A one-dimensional cluster ABC with contact forces

The real line holds one particle A of mass 1, one particle B of mass 2 and a fixed centre C. H = Σpᵢ²/2mᵢ + Σgᵢⱼδ(xᵢ − xⱼ) over three pairs (ħ = 1), where g(AB) = 1, g(AC) = −4 and g(BC) = −2. Is ABC stable, and where is the bottom E of its spectrum?

Decimal bounds, including those on the margin of stability, are rounded outwards (lower ones down, upper ones up). Percentages come from the printed bounds.

A pair of reduced mass μ has the cusp exp(−κ|x|), with κ = −μg: κ(AB) = −1 × 2/3 = −2/3, κ(AC) = 4 × 1 = 4 and κ(BC) = 2 × 2 = 4. So AC is bound at −½ × 4 × 4 = −8 and BC is bound at −½ × 4 × 2 = −4.

Share each particle's kinetic energy equally among its attractive pairs (one for A, one for B), which then have reduced masses μ(AC) = 1 and μ(BC) = 2. Dropping the AB repulsion leaves E ≥ −Σμg²/2 = −12.

Barta: E is at least the least Hψ/ψ of any positive ψ. The product ψ of the three cusps cancels every δ, and decays in each gap at the rate a = Σκ of the pairs spanning it. With vᵢ = −∂ᵢ ln ψ/mᵢ, the three orderings up to reflection have
ordering | a | v | Hψ/ψ = −Σ½mv² | probability
ABC | 10/3, 8 | −10/3, −7/3, 0 | −50/9 − 49/9 = −11 | 5/22
ACB | 10/3, 10/3 | −10/3, 0, 5/3 | −50/9 − 25/9 = −25/3 | 6/11
BAC | 10/3, 8 | −5/3, −14/3, 0 | −25/9 − 98/9 = −41/3 | 5/22
The least value, in BAC, proves E ≥ −41/3 ≥ −13.6667. The probabilities go as 1/Πa, and averaging gives E ≤ −335/33 ≤ −10.1515.

The v need not be a gradient. Squaring ∂ᵢ + mᵢvᵢ proves E ≥ −max Σ½mv² whenever the separation speeds of two neighbours, before and after their exchange, add up to at least −2g: −2 for AB, 8 for AC and 4 for BC. The centre C keeps v = 0. The optimum rounds to this, with v reversed and negated in mirror images.
ordering | v | Σ½mv²
ABC | −3.2, −2.27, 0 | 10.2729
ACB | −3.82, 0, 1.73 | 10.2891
BAC | −1.25, −4.18, 0 | 10.2987
In ACB, for instance, AC has 3.82 + 4.18 = 8 with CAB and CB has 1.73 + 2.27 = 4 with ABC. Hence E ≥ −10.2987.

For an upper bound, let the rate in a gap depend freely on the two groups that it separates: a = 3.6 for A–BC, 3.3 for B–AC and 7.7 for C–AB.
ordering | probability | v | Σ½mv² | contacts Σga
ABC | 0.2260 | −3.6, −2.05, 0 | 10.68 | 3.6 − 15.4 = −11.8
ACB | 0.5274 | −3.6, 0, 1.65 | 9.203 | −14.4 − 6.6 = −21
BAC | 0.2466 | −1.65, −4.4, 0 | 12.40 | 3.3 − 30.8 = −27.5
The unrounded entries give E ≤ −10.1972, and sums of 3, 8 and 24 such functions give −10.2087, −10.2246 and −10.2284 (0.59 s).

Against E ≤ −10.2284, relative gaps are 17% for shared kinetic energy, 34% for Barta and 0.59% for the unrounded v, whose bound is −10.2883 (8 ms). Dropping the AB repulsion lowers that to −12.000. Uncertified, the optimum's multipliers (and the trial state) give probability 0.495 (0.516) to ACB, 0.284 (0.258) to BAC and 0.221 (0.226) to ABC, while ⟨δ⟩ is 1.42 (1.55) for AB, 3.79 (3.77) for AC and 3.42 (3.45) for BC.

Thresholds are −8 for B + AC, −4 for A + BC and 0 for C + AB. So ABC is stable, by at least 2.2284 and at most 2.2883, against B + AC.